⁴⁵Ti in the f7/2–p3/2 shell model with a surface delta force, spin 1/2

⁴⁵Ti is modelled as two protons and three neutrons outside an inert ⁴⁰Ca core, in the finite basis of the orbits 0f7/2 and 1p3/2 at ε = 0 and 2.1 MeV. They interact only through the surface delta force −4πA δ(Ω₁₂), with all radial integrals set to 1 and A = 0.7 MeV for pairs of isospin 0 and 0.5 MeV for isospin 1. Bound E, the lowest of the 69 levels with spin I = 1/2.

Bounds are rounded outwards (lower ones down, upper ones up). Gaps come from the printed numbers.

Diagonal elements of the interaction V, in MeV:
f7/2–f7/2, J = 0…7: −2.00, −1.47, −0.48, −0.69, −0.23, −0.66, −0.12, −1.14
f7/2–p3/2, J = 2…5: −0.96, −1.07, −0.09, −1.87 (T = 0) and −1.03, 0, −0.32, 0 (T = 1)
p3/2–p3/2, J = 0…3: −1.00, −0.84, −0.20, −0.84
Between J = 0 pairs in f7/2, p3/2, V ≈ [−2.00, −1.41; −1.41, −1.00].

Average over all determinants of protons (f7/2)², neutrons (f7/2)³. Pair counts times means of the unrounded V, isospin 0 then 1, are 3.375·(−0.933) + 6.625·(−0.286) for f7/2–f7/2. With Σε = 0, this centroid, taken without regard to spin, is −5.04.

H is the sum over 10 pairs of V + (ε₁ + ε₂)/4, whose lowest eigenvalues, with their (J, T), are at least −2.722 (0, 1), −2.149 (5, 0), −2.071 (3, 0) and −2.008 (1, 0). So E ≥ 10·(−2.722) ≥ −27.22. By Sasaki's bound one pair state holds at most (5 − 1)/2 = 2 pairs, so filling the multiplets gives E ≥ 6·(−2.722) + 4·(−2.149) ≥ −24.93.

Minimizing ⟨H⟩ over two-body density matrices that obey necessary conditions gives a lower bound. Coupled to good angular momentum, the matrix has 30 entries, with ⟨I²⟩ = 3/4 and ⟨T²⟩ ≥ 3/4. D, Q and G require ⟨O†O⟩ ≥ 0 for O = aa, a†a† and a†a, and T1 and T2 require ⟨O†O + OO†⟩ ≥ 0 for a†a†a† and a†a†a, in blocks labelled by the rank and isospin of O. Where a row's optimum clearly violates a block not yet imposed, one is named.
conditions | blocks, largest size | E ≥ | gap | violated eigenvalue | time
D | 12, 3 | −21.65 | 295% | G(1, 0): −0.34 | 20 ms
DQ | 24, 3 | −21.65 | 295% | G(1, 0): −0.34 | 20 ms
DG | 28, 4 | −15.98 | 160% | T2(7/2, 1/2): −0.073 | 30 ms
DQG | 40, 4 | −15.98 | 160% | T2(7/2, 1/2): −0.073 | 40 ms
+T1 | 58, 12 | −15.98 | 160% | T2(7/2, 1/2): −0.073 | 70 ms
+T2 | 79, 34 | −14.37 | 122% | – | 0.2 s
From above, diagonalization (1,362 states, 0.2 s) gives −9.24. So −14.37 ≤ E ≤ −9.24 MeV, with the lower bound from the +T2 row, whose own certificate isn't printed. Gaps to that upper bound are shares of 4.20 MeV, the trial state's gain below the centroid.

In the trial state, the DQG certificate's squares make up its gap of 6.74 MeV (G 51%, D 49%). Of its 16 G blocks, these matter most. Listed, from unrounded values, are the lowest eigenvalue at the DQ optimum, the MeV lost if the block is dropped, its squares' value in the trial state, and the main transitions in its leading square.
block | eigenvalue | loss | value | transitions
(3, 0) | −0.33 | 0.79 | 1.11 | 88% f7/2→f7/2, 10% p3/2→p3/2
(5, 0) | −0.30 | 0.77 | 2.19 | 61% p3/2→f7/2, 34% f7/2→p3/2, 5% f7/2→f7/2
(1, 0) | −0.34 | 0.25 | 0.14 | 97% f7/2→f7/2

The orbits' occupations (uncertified), and the number of pairs in the fullest J = 0 isotriplet:
optimum | f7/2 | p3/2 | pairs
DQ | 3.86 | 1.14 | 6.00
DQG | 3.81 | 1.19 | 2.12
+T1 | 3.81 | 1.19 | 2.12
+T2 | 3.94 | 1.06 | 1.77
diagonalization | 4.09 | 0.91 | 0.67

The lowest level of each of these spins, with the same H, has these two lower bounds and upper bound:
I | DQG | +T2 | E ≤
1/2 | −15.98 | −14.37 | −9.24
3/2 | −16.00 | −14.34 | −11.98
5/2 | −15.89 | −14.19 | −11.80
7/2 | −15.68 | −13.95 | −11.78
9/2 | −15.38 | −13.60 | −10.75
11/2 | −14.99 | −13.17 | −10.64
13/2 | −14.49 | −12.65 | −9.35
These figures can't order I = 1/2, 5/2, 7/2, 9/2, 11/2 or 13/2 against I = 3/2.